Slowest relaxation of a stirred mixture of 5 species

N particles react by
A + C ⇌ 2B, k = 9 forward, 1 back
A + D ⇌ B + C, k = 1 forward, 1 back
A + E ⇌ B + C, k = 3 forward, 1 back
B + D ⇌ B + E, k = 1 forward, 3 back
B + D ⇌ 2C, k = 1 forward, 9 back
C + D ⇌ C + E, k = 1 forward, 3 back
2D ⇌ D + E, k = 1 forward, 3 back
at rates k·nn′/N, or k·n(n − 1)/N for like reactants. Bound the master equation's least nonzero decay rate Δ, over all compositions, as N → ∞.

All bounds are rounded outwards (lower ones down, upper ones up). The percentage width comes from the printed bounds.

Write dp/dt = −Hp/N. Detailed balance holds at A:B:C:D:E = 1:3:1:3:1, so H is similar to a sum of positive terms hᵢⱼ, one for each pair of particles. It conserves n(B) + 2n(C) + 3n(D) + 3n(E). Two particles: H = [[9,−2], [−9,2]] on AC,BB; H = [[1,0,−1], [0,3,−1], [−1,−3,2]] on AD,AE,BC; H = [[2,−3,−18], [−1,3,0], [−1,0,18]] on BD,BE,CC; H = [[1,−3], [−1,3]] on CD,CE; H = [[2,−3], [−2,3]] on DD,DE; and H = 0 on any other pair. So a pair term has norm at most 19.067.

Upper bounds. The fractions obey a′ = −9ac − ad − 3ae + b² + 2bc, b′ = 18ac + ad + 3ae − 2b² − 2bc − bd + 9c², c′ = −9ac + ad + 3ae + b² − 2bc + 2bd − 18c², d′ = −ad + bc − 2bd + 3be + 9c² − cd + 3ce − d² + 3de, e′ = −3ae + bc + bd − 3be + cd − 3ce + d² − 3de. Near an equilibrium, linear observables are eigenfunctions up to an error of order 1/√N, so each nonzero eigenvalue x of the linearized dynamics is at least Δ. Among the species present, its matrix is minus the Jacobian. For absent species it is instead minus the rate matrix of one such particle in that background, which counts as lost when a reaction leaves two of them. A search for equilibria with low x gave these examples. By composition A:B:C:D:E,
1:0:0:0:0 has [[0,0,0,0,0], [0,0,0,0,0], [0,0,9,0,0], [0,0,0,1,0], [0,0,0,0,3]], x²(x − 1)(x − 3)(x − 9) = 0, so Δ ≤ 1.
0:0:0:0:1 has [[3,0,0,0,0], [0,3,0,0,0], [0,0,3,0,0], [0,0,0,3,0], [0,0,0,0,0]], x(x − 3)⁴ = 0, so Δ ≤ 3.
0:0:0:3:1 has [[6,0,0,0,0], [0,3,0,0,0], [0,0,0,0,0], [0,0,0,3,−9], [0,0,0,−3,9]]/4, x²(4x − 3)(2x − 3)(x − 3) = 0, so Δ ≤ 3/4.
216:108:6:3:1 has [[60,−228,1728,216,648], [−114,447,−3780,−108,−648], [48,−210,2376,−432,−648], [3,−3,−216,441,−351], [3,−6,−108,−117,999]]/334, so Δ ≤ 1.305.
1:3:1:3:1 has [[15,−8,3,1,3], [−24,17,−30,2,−3], [3,−10,51,−7,−3], [3,2,−21,11,−21], [3,−1,−3,−7,24]]/9, x²(27x³ − 354x² + 1411x − 1764) = 0, so Δ ≤ 2.742.
1:6:4:24:8 has [[84,−20,−3,1,3], [−120,56,−78,5,−3], [−12,−52,165,−13,−3], [24,20,−78,41,−102], [24,−4,−6,−34,105]]/43, x²(79507x³ − 833899x² + 2813877x − 3071925) = 0, so Δ ≤ 2.556.

Lower bounds. H² sums products of pair terms that coincide (≥ 0), share one particle (T) or are disjoint (R ≥ 0). If T + tR ≥ κH for n particles and some fixed t, averaging over the n-subsets of N particles gives T + tR(n − 3)/(N − 3) ≥ κH(N − 2)/(n − 2). For large N the left side is at most H², so Δ ≥ κ/(n − 2). For n = 3, κ is the least generalized eigenvalue away from the zero mode. On the worst classes of connected states on which H acts:
AAD,AAE,ABC,BBB: H = [[2,0,−1,0], [0,6,−1,0], [−2,−6,11,−6], [0,0,−9,6]], T = [[2,0,−10,6], [0,18,−12,6], [−20,−72,76,−36], [18,54,−54,24]], κ³ − 8κ² + κ + 24 = 0, κ = −1.535
ABD,ABE,ACC,BBC: H = [[3,−3,−18,−2], [−1,6,0,−2], [−1,0,36,−2], [−1,−3,−18,6]], T = [[5,−9,−306,30], [−3,21,36,−12], [−17,6,810,−60], [15,−18,−540,42]], 8κ³ − 204κ² + 429κ + 669 = 0, κ = −1.032
ACD,ACE,BBD,BBE,BCC: H = [[11,−3,−2,0,−2], [−1,15,0,−2,−2], [−9,0,6,−6,−18], [0,−9,−2,8,0], [−1,−3,−2,0,22]], T = [[39,−63,−8,18,−18], [−21,129,10,−24,−62], [−36,135,30,−54,−126], [27,−108,−18,48,36], [−9,−93,−14,12,170]], 36κ⁴ − 819κ³ + 5948κ² − 15894κ + 12537 = 0, κ = 1.356
ADD,ADE,AEE,BCD,BCE,CCC: H = [[4,−3,0,−1,0,0], [−2,7,0,−1,−1,0], [0,0,6,0,−1,0], [−2,−3,0,5,−6,−54], [0,−1,−6,−2,8,0], [0,0,0,−1,0,54]], T = [[10,−18,0,−3,9,54], [−12,30,0,−3,−6,54], [0,0,18,2,−9,0], [−6,−9,36,59,−48,−2106], [6,−6,−54,−16,51,54], [2,3,0,−39,3,1944]], 25κ⁵ − 1241κ⁴ + 13652κ³ − 53080κ² + 70539κ − 22599 = 0, κ = 0.4637
BDD,BDE,BEE,CCD,CCE: H = [[6,−6,0,−18,0], [−4,8,−6,0,−18], [0,−1,6,0,0], [−2,0,0,20,−6], [0,−1,0,−2,24]], T = [[36,−54,36,−108,216], [−36,60,−54,90,−216], [4,−9,18,0,0], [−12,15,0,98,−240], [8,−12,0,−80,240]], 9κ⁴ − 197κ³ + 1194κ² − 1936κ + 768 = 0, κ = 0.5928
CDD,CDE,CEE: H = [[4,−6,0], [−4,7,−6], [0,−1,6]], T = [[22,−39,36], [−26,48,−54], [4,−9,18]], (2κ − 3)(κ − 7) = 0, κ = 3/2
DDD,DDE,DEE: H = [[6,−6,0], [−6,8,−6], [0,−2,6]], T = [[42,−54,36], [−54,72,−54], [12,−18,18]], (κ − 1)(κ − 9) = 0, κ = 1
That proves nothing.
For n = 4, t = 1, κ is the least generalized eigenvalue away from the zero mode. On the worst classes of connected states on which H acts:
AAAD,AAAE,AABC,ABBB: H = [[3,0,−1,0], [0,9,−1,0], [−3,−9,20,−6], [0,0,−18,6]], T + R = [[6,0,−20,6], [0,54,−24,6], [−60,−216,314,−90], [54,162,−270,78]], κ³ − 21κ² + 80κ − 12 = 0, κ = 0.1564
AABD,AABE,AACC,ABBC,BBBB: H = [[4,−3,−18,−2,0], [−1,9,0,−2,0], [−1,0,54,−2,0], [−2,−6,−36,15,−12], [0,0,0,−9,12]], T + R = [[12,−18,−612,10,24], [−6,60,72,−36,24], [−34,12,2268,−114,24], [10,−108,−2052,284,−192], [18,54,324,−144,120]], 15κ⁴ − 891κ³ + 11172κ² − 19328κ − 86584 = 0, κ = −1.944
the 9 states connected to AADD: κ = 0.3239
the 8 states connected to ABDD: κ = 1.234
That proves nothing.

Lower bounds on Δ as n grows. Knabe's version uses only the n-particle gap ε and the pair term's norm, and the other columns are κ/(n − 2):
n | largest matrix | gap ε of H ≥ | Knabe (ε − 19.067)/(n − 2) | t = 0 | t = 1 | t = 100 | seconds
3 | 6 | 2.271 | none | fails (≈ −1.5) | fails (≈ −1.5) | fails (≈ −1.5) | 0.03
4 | 9 | 3.134 | none | fails (≈ −0.97) | fails (≈ −0.97) | fails (≈ −0.97) | 0.04
5 | 15 | 4.066 | none | fails (≈ −0.31) | fails (≈ −0.29) | fails (≈ −0.23) | 0.05
7 | 29 | 6 | none | 0.189 | 0.257 | 0.382 | 0.2
10 | 66 | 8.957 | none | 0.528 | 0.591 | 0.678 | 0.5
15 | 178 | 13.92 | none | 0.712 | 0.726 | 0.735 | 2

So 0.735 ≤ Δ ≤ 3/4, a width of 2.0% of the upper bound. A worst state (uncertified) at n = 15, t = 100 has mean composition ≈0:3:8:67:22%, against 0:0:0:75:25% for the best equilibrium above.